Three different atoms in a one-dimensional trap

Atoms A, B and C of masses 1, 6 and 4 move on a continuous line, each in a harmonic trap with ħ = ω = 1. Pairs repel by gδ(x − x′), with g(AB) = 10, g(AC) = 0.5 and g(BC) = 1. E is the lowest level of even parity of the internal motion, without the centre of mass's ½.

Bounds are rounded outwards (lower ones down, upper ones up). Gaps come from the printed numbers.

In mass-scaled coordinates this is a plane oscillator, where a pair of reduced mass μ makes a δ line of strength γ = g√μ: 10√(6/7) = 9.2582 for AB, 0.5√(4/5) = 0.44721 for AC and 1√(12/5) = 1.5492 for BC. Each ordering fills a wedge of angle φ, with cos²φ = (6/7) × (4/5)/1² = 24/35 (34.10°) for BAC, cos²φ = (6/7) × (12/5)/6² = 2/35 (76.17°) for ABC and cos²φ = (4/5) × (12/5)/4² = 3/25 (69.73°) for ACB. Free levels are 1, 3, 3, 3, 5, 5, 5, 5, …, and hard cores on all three pairs give 1 + 180°/76.17° in ABC, so 1 ≤ E ≤ 3.364.

In the free state with (0, 0) quanta along and across AB, √π V = 9.2582 + 0.44721 + 1.5492 ≈ 11.255, so first order estimates 1 + 11.255/√π = 7.350, beyond even the hard-core value.

Weinstein weakens each line by letting it act on only n Hermite modes. With G their free resolvent, each negative eigenvalue of 1/γ + G(ε) is a level lifted above ε. Take ε = 2.21 and the mode exp(−x²/2), which leaves 1.71 for the motion across. On one line G = Γ(−0.605)/2Γ(−0.105) = 0.1818. Between lines √π G = Σⱼ C(2j, j) 4⁻ʲ cos²ʲφ/(2j + 1 − ε):
AB and AC: −1/1.21 + (12/35)/0.79 + (216/1225)/2.79 + (864/8575)/4.79 + 0.0605/6.79 + …, so the whole series gives G = −0.1637
AB and BC: −1/1.21 + (1/35)/0.79 + (3/2450)/2.79 + (1/17150)/4.79 + 2.92×10⁻⁶/6.79 + …, so G = −0.4456
AC and BC: −1/1.21 + (3/50)/0.79 + (27/5000)/2.79 + 0.000540/4.79 + 5.67×10⁻⁵/6.79 + …, so G = −0.4223.
On AB, AC and BC, 1/γ + G = [[0.1080 + 0.1818, −0.1637, −0.4456], [−0.1637, 2.2361 + 0.1818, −0.4223], [−0.4456, −0.4223, 0.6455 + 0.1818]], with eigenvalues −0.014, 1.02 and 2.52. Of one free level under 2.21, none can stay, so E ≥ 2.21. At 2.26, [[0.335, −0.128, −0.426], [−0.128, 2.463, −0.401], [−0.426, −0.401, 0.872]] lifts zero of one, too few.

Rayleigh–Ritz with polynomials in each wedge's polar coordinates gives upper bounds. Gaps are relative to the shift from 1, about 1.48.
n | trial functions | lower | upper | gap | time
1 | 7 | 2.21 | 2.55 | 23% | 0.11 s
2 | 19 | 2.454 | 2.484 | 2.0% | 0.13 s
4 | 61 | 2.4772 | 2.4824 | 0.35% | 0.17 s
8 | 127 | 2.4810 | 2.4824 | 0.095% | 0.27 s
16 | 271 | 2.48193 | 2.48232 | 0.026% | 0.62 s
32 | 433 | 2.48219 | 2.48232 | 0.0088% | 1.5 s
So 2.48219 ≤ E ≤ 2.48232. Eight modes give 1.713 without AB (whose trial ⟨V⟩ is 0.086), 2.344 without AC (whose trial ⟨V⟩ is 0.102) and 1.960 without BC (whose trial ⟨V⟩ is 0.277).

The same methods enclose the other low levels of this symmetry.
level | free | bounds (lower at n = 8) | all cores hard
second | 3 | [3.175268, 3.175286] | 1 + 180°/69.73° ≈ 3.581 in ACB
third | 3 | [4.284544, 4.284552] | 3 + 180°/76.17° ≈ 5.363 in ABC
fourth | 3 | [4.3777, 4.3814] | 3 + 180°/69.73° ≈ 5.581 in ACB
fifth | 5 | [5.162373, 5.162419] | 1 + 360°/76.17° ≈ 5.726 in ABC
sixth | 5 | [5.301288, 5.301310] | 1 + 360°/69.73° ≈ 6.163 in ACB

Scaling all couplings:
g(AB), g(AC), g(BC) | lower at n = 16 | upper
1, 0.05, 0.1 | 1.473354 | 1.473377
5, 0.25, 0.5 | 2.15968 | 2.15996
20, 1, 2 | 2.79678 | 2.79715
100, 5, 10 | 3.28656 | 3.28667